The 5gδ level of NB¹¹⁺ at R = 4 bohr

An electron in ℝ³ has H = −½Δ − 7/r_A − 5/r_B in atomic units, with A and B fixed 4 apart. In ξ = (r_A+r_B)/4 and η = (r_B−r_A)/4, 5gδ has axial angular momentum m = 2, no node in ξ and 2 nodes in η. We enclose the 5gδ eigenvalue E.

Bounds are rounded outwards (lower ones down, upper ones up). Gaps and percentages come from the printed numbers, unless stated otherwise.

At R = 0 the level is the 5g state of charge 12, at −72/25. 3dδ, 4fδ and 5gδ never cross, so at large R they end at −49/18 (n = 3 on A), −49/32 (n = 4 on A) and −25/18 (n = 3 on B), 5gδ with parabolic numbers n₁ = 0, n₂ = 0.

With E = −(1/8)p², 2r_Ar_B(H−E) splits into
X = −∂(ξ²−1)∂ + 4/(ξ²−1) + p²(ξ²−1) − 48ξ on ξ > 1 and Y = −∂(1−η²)∂ + 4/(1−η²) + p²(1−η²) − 8η on |η| < 1.
Let α be X's lowest eigenvalue, and β Y's third. Both grow with p, and they cancel at the p of 5gδ. So any p and λ with α ≥ λ ≥ −β prove E ≥ −(1/8)p², and the reverse inequalities prove the reverse.

For a lower bound take p = 4.72 and λ = −33.5, and put ν = 48/2p = 300/59 and x = 9.44(ξ−1). Expand in Laguerre functions, f = x e^(−x/2) Σ cₖLₖ⁽²⁾(x), whose squared norms go as the binomials C(k+2,2). X is the diagonal 18.88(k+3/2) − ν(ν−1) − 48, plus D†D with D = x d/dx + x/2 − 241/59, minus 18.88/(x+18.88). D†D is a sum of squares that link neighbouring k. The last term is −1 plus more squares, since f²x/(x+18.88) is the minimum of (f−d)² + xd²/18.88 over a second series d with coefficients dₖ. Dropping the squares that reach k ≥ 3 can only lower X + 33.5. It leaves a diagonal tail ≥ 48.6 and this form, exact in the proof and rounded here:
−7.950c₀² + 32.79c₁² + 178.9c₂² + (3.085c₀ + 3c₁)² + 3(2.085c₁ + 4c₂)² + (c₀ − d₀)² + 3(c₁ − d₁)² + 6(c₂ − d₂)² + 0.1589(d₀ − d₁)² + 0.6356(d₁ − d₂)².
Gaussian elimination, here and below on the exact form, gives the pivots 1.16 (d₀), 1.70 (c₀), 3.76 (d₁), 6.19 (c₁), 6.50 (d₂), 129 (c₂). Each negative one counts an eigenvalue under λ, and with no negative pivot, α ≥ −33.5.

On series Σ (2l+1)uₗPₗ⁽²⁾(η) of associated Legendre functions, Y − 33.5 has the form Σ C(l+2,4)[(2l+1)(l²+l−41.5)uₗ² + 8(l+3)(uₗ−uₗ₊₁)² + 22.2784(l+3)(l+4)(uₗ−uₗ₊₂)²/(2l+3)]. Dropping the squares that reach l ≥ 10 leaves a tail ≥ 68.5 and this symmetric 8×8 band matrix:
l | diagonal | to l+1 | to l+2 | pivot
2 | −42.02 | −40 | −95.48 | −42.0
3 | −232.7 | −240 | −519.8 | −195
4 | −25.76 | −840 | −1701 | 305
5 | 3491 | −2240 | −4319 | 4241
6 | 18793 | −5040 | −9357 | 4109
7 | 65007 | −10080 | −18163 | 37111
8 | 146802 | −18480 | – | 97107
9 | 340738 | – | – | 319687
With 2 negative pivots, β ≥ 33.5 and E ≥ −(1/8)(4.72)² ≥ −2.785.

For an upper bound keep every square, but set the coefficients with k ≥ 3 or l ≥ 10 to zero, which can only raise α and β. At p = 4.7, λ = −33.6 and ν = 240/47, X + 33.6 gives
−8.169c₀² + 31.89c₁² + 176.6c₂² + (3.106c₀ + 3c₁)² + 3(2.106c₁ + 4c₂)² + 6(1.106c₂)² + (c₀ − d₀)² + 3(c₁ − d₁)² + 6(c₂ − d₂)² + 0.1596(d₀ − d₁)² + 0.6383(d₁ − d₂)² + 1.596d₂²,
with pivots 1.16 (d₀), 1.62 (c₀), 3.76 (d₁), 2.25 (c₁), 8.06 (d₂), −46.5 (c₂), so α < −33.6. Y − 33.6 gives Σ C(l+2,4)[(2l+1)(l²+l−41.6)uₗ² + 8(l+3)(uₗ−uₗ₊₁)² + 22.09(l+3)(l+4)(uₗ−uₗ₊₂)²/(2l+3)]:
l | diagonal | to l+1 | to l+2 | pivot
2 | −43.33 | −40 | −94.67 | −43.3
3 | −240.6 | −240 | −515.4 | −204
4 | −54.46 | −840 | −1687 | 267
5 | 3411 | −2240 | −4282 | 3944
6 | 18609 | −5040 | −9278 | 1323
7 | 64628 | −10080 | −18010 | −24761
8 | 178594 | −18480 | – | 400804
9 | 425790 | – | – | 434305
With 3 negative pivots, β < 33.6 and E < −2.761.

Keeping N Laguerre and L Legendre terms, and tuning p, gives these bounds on E. The spreads are the distances between the two bounds on α, and on β, at the true p.
N | L | α spread | β spread | lower | upper | gap/(−E) | time
0 | 0 | – | – | −6.82 | none | – | 6 ms
2 | 4 | 0.4 | 8 | −3.27 | −2.67 | 22% | 7 ms
2 | 6 | 0.4 | 1 | −2.88 | −2.75 | 4.7% | 8 ms
3 | 8 | 0.002 | 0.01 | −2.7689 | −2.7678 | 0.040% | 9 ms
4 | 10 | 9×10⁻⁸ | 5×10⁻⁵ | −2.7679639 | −2.7679603 | 0.00013% | 8 ms
4 | 12 | 9×10⁻⁸ | 9×10⁻⁸ | −2.767960486 | −2.767960472 | 5.1×10⁻⁷% | 9 ms
The first row, with no squares, solves 6p + 24/p − 576/p² = 37. With long cuts but one whole group of squares omitted, the bound is −4.73 without p²(1−η²) (71% too low), −3.35 without 8(1−η) (21% too low), −3.24 without D†D (17% too low) and −2.781 without the differences of the dₖ (0.47% too low).

Uncertified, the eigenfunctions of X and Y for 5gδ have ⟨ξ⟩ = 1.448, ⟨ξ²⟩ = 2.158, ⟨η⟩ = −0.034 and ⟨η²⟩ = 0.393. So ⟨1/r_A⟩ = (1/2)(1.448 − 0.034)/(2.158 − 0.393) = 0.401, ⟨1/r_B⟩ = (1/2)(1.448 + 0.034)/(2.158 − 0.393) = 0.420. Their unrounded values give ⟨−½Δ⟩ = 2.14 and, by the virial theorem, dE/dR = 0.16.

Going through the components of 5g, cuts that reach a gap of 0.01% before rounding give:
level | ξ, η nodes | p | N | L | E
5gσ | 0, 4 | 5.9 | 3 | 12 | [−4.4074, −4.4071]
5gπ | 0, 3 | 5.2 | 3 | 10 | [−3.3674, −3.3671]
5gδ | 0, 2 | 4.7 | 3 | 9 | [−2.7682, −2.7679]
5gφ | 0, 1 | 4.3 | 3 | 8 | [−2.3164, −2.3161]
5gγ | 0, 0 | 4.0 | 3 | 6 | [−2.0360, −2.0357]
This proves 5gσ < 5gπ < 5gδ < 5gφ < 5gγ.